Diffusion coefficient of an exclusion process whose hops depend on four neighbours

Each site of an infinite chain is empty (0) or holds a particle (1). Strings of adjacent sites change at these rates:
001000 ⇌ 000100: 2 both ways
001011 ⇌ 000111: 3 both ways
011001 ⇌ 010101: 5 both ways
011010 ⇌ 010110: 5 both ways
011011 ⇌ 010111: 2 both ways
101001 ⇌ 100101: 5 both ways
101010 ⇌ 100110: 5 both ways
101011 ⇌ 100111: 2 both ways
111000 ⇌ 110100: 3 both ways
111001 ⇌ 110101: 2 both ways
111010 ⇌ 110110: 2 both ways
In equilibrium the sites are independent, and 0, 1 have probabilities 1/3, 2/3. Particles are conserved, so there is no gap: if nothing else is conserved, hydrodynamics predicts that a wave of small wave number k relaxes at the rate Dk². Bound the Green–Kubo coefficient D.

Bounds are rounded outwards (lower ones down, upper ones up). Percentages come from the printed bounds, and the one after “at least” is rounded down.

The density is 2/3, and the particle number's variance per site is χ = 2/9. By the Varadhan–Spohn formula, Dχ is the infimum of ΣPc(d + δG)². The sum is over the forward moves, of probability P, rate c and particle displacement d, and δG is the change in any weighted count G of local patterns. G = 0 gives Dχ ≤ (2/729)(2) + (8/729)(3) + (8/729)(5) + (8/729)(5) + (16/729)(2) + (8/729)(5) + (8/729)(5) + (16/729)(2) + (8/729)(3) + (16/729)(2) + (16/729)(2) = 340/729, so D ≤ 170/81.

Upper bounds. Let N count a pattern, with * for any site. Scaling one count optimally removes b²/A, where b = ΣPc·d·δG and A = ΣPc·δG². For G = N(1*11) − N(11*1), the flux Pc splits by (d, δG) as (1, −1): 784/6561, (1, 0): 52/243, (1, 1): 224/2187, (1, 2): 200/6561. The distinct gains from a pattern of up to 5 sites that contains no 0, alone or less its mirror image:
G | b | A | D ≤
N(1*11) | 16/729 | 1184/6561 | 2.087
N(1**11) | −104/6561 | 0.4459 | 2.097
N(1*111) | 32/6561 | 0.1740 | 2.099
N(1*11) − N(11*1) | 32/729 | 752/2187 | 2.074
N(1**11) − N(11**1) | −208/6561 | 0.2241 | 2.079
N(1*111) − N(111*1) | 64/6561 | 0.2352 | 2.097
Together, N(1*11) − N(11*1) and N(1**11) − N(11**1) have A = [[20304,−5184], [−5184,13232]]/59049 and b = (32/729, −208/6561). The weights −A⁻¹b = (−0.102, 0.102) remove b·A⁻¹b, and give D ≤ 2.065.

Lower bounds. Take other reversible rates a, of either sign, on the same moves, such that forward minus backward rates in a window equal h(window less its last site) − h(window less its first). Then ΣPa·δG = 0 for every G, and Cauchy–Schwarz gives Dχ ≥ (ΣPad)²/Σ(Pa²/c).
With each rule padded to 6 sites, take a = −1 for 001000→000100, 1 for 011001→010101, 1 for 101001→100101, 1 for 101010→100110, 1 for 101011→100111, 1 for 111001→110101, and otherwise 0. Then h = −[**1**] + [**1*1] + [**11*] − [**111] − [*1**1] + [*1*11] + [*11**] − [*111*] − [1**1*] + [1*1**] + [11*1*] − [111**], where brackets test a pattern. So Dχ ≥ (2/27)²/(109/3645), and D ≥ 90/109.
With each rule padded to 8 sites, take a = −2 for 00010000→00001000, −2 for 00010001→00001001, −2 for 10010000→10001000, −2 for 10010001→10001001, 2 for 00110010→00101010, 1 for 00110011→00101011, 2 for 10110010→10101010, 1 for 10110011→10101011, 1 for 00110101→00101101, 1 for 10110100→10101100, 2 for 10110101→10101101, 1 for 10110110→10101110, 1 for 10110111→10101111, 2 for 01010010→01001010, 2 for 01010011→01001011, 2 for 11010010→11001010, 2 for 11010011→11001011, 2 for 01010100→01001100, 2 for 01010101→01001101, 1 for 11010100→11001100, 1 for 11010101→11001101, 2 for 01010110→01001110, 2 for 01010111→01001111, 1 for 11010110→11001110, 1 for 11010111→11001111, 2 for 01110010→01101010, 1 for 01110011→01101011, 2 for 11110010→11101010, 1 for 11110011→11101011, 1 for 01110101→01101101, 1 for 11110101→11101101, and otherwise 0. Then h = −2[***1***] + 2[***1*1*] + 2[***11**] − 2[***111*] − 2[**1**1*] + 2[**1*11*] + 2[**11***] − 2[**111**] − 2[*1**1**] + 2[*1*1***] − [*1*1*11] + [*1*11*1] + [*11**11] + 2[*11*1**] − [*11*1*1] − 2[*111***] − [1*1*11*] + [1*11*1*] + [11**11*] − [11*1*1*]. So Dχ ≥ (4/27)²/(2836/32805), and D ≥ 810/709.

Optimizing over all patterns, or all such rates, within a window:
sites | independent choices of a | D ≥ | D ≤ | seconds
2 | – | – | 2.099 | <0.01
3 | – | – | 2.099 | <0.01
4 | – | – | 2.074 | <0.01
5 | – | – | 2.065 | 0.01
6 | 1 | 0.8256 | 1.802 | 0.03
7 | – | – | 1.784 | 0.1
8 | 2 | 1.143 | 1.766 | 0.7
10 | 11 | 1.287 | – | 1

So 1.287 ≤ D ≤ 1.766, a width of 27% of the upper bound. The uncorrelated estimate G = 0 is too high by at least 18%. With the same rates at other densities (a on 8 sites, G on 7):
density | bound from G = 0 | D ≥ | D ≤
2/11 | 1.511 | 0.5737 | 1.089
2/5 | 2.064 | 0.1139 | 1.404
6/7 | 1.111 | 0.8525 | 1.052
18/19 | 0.4227 | 0.3790 | 0.4169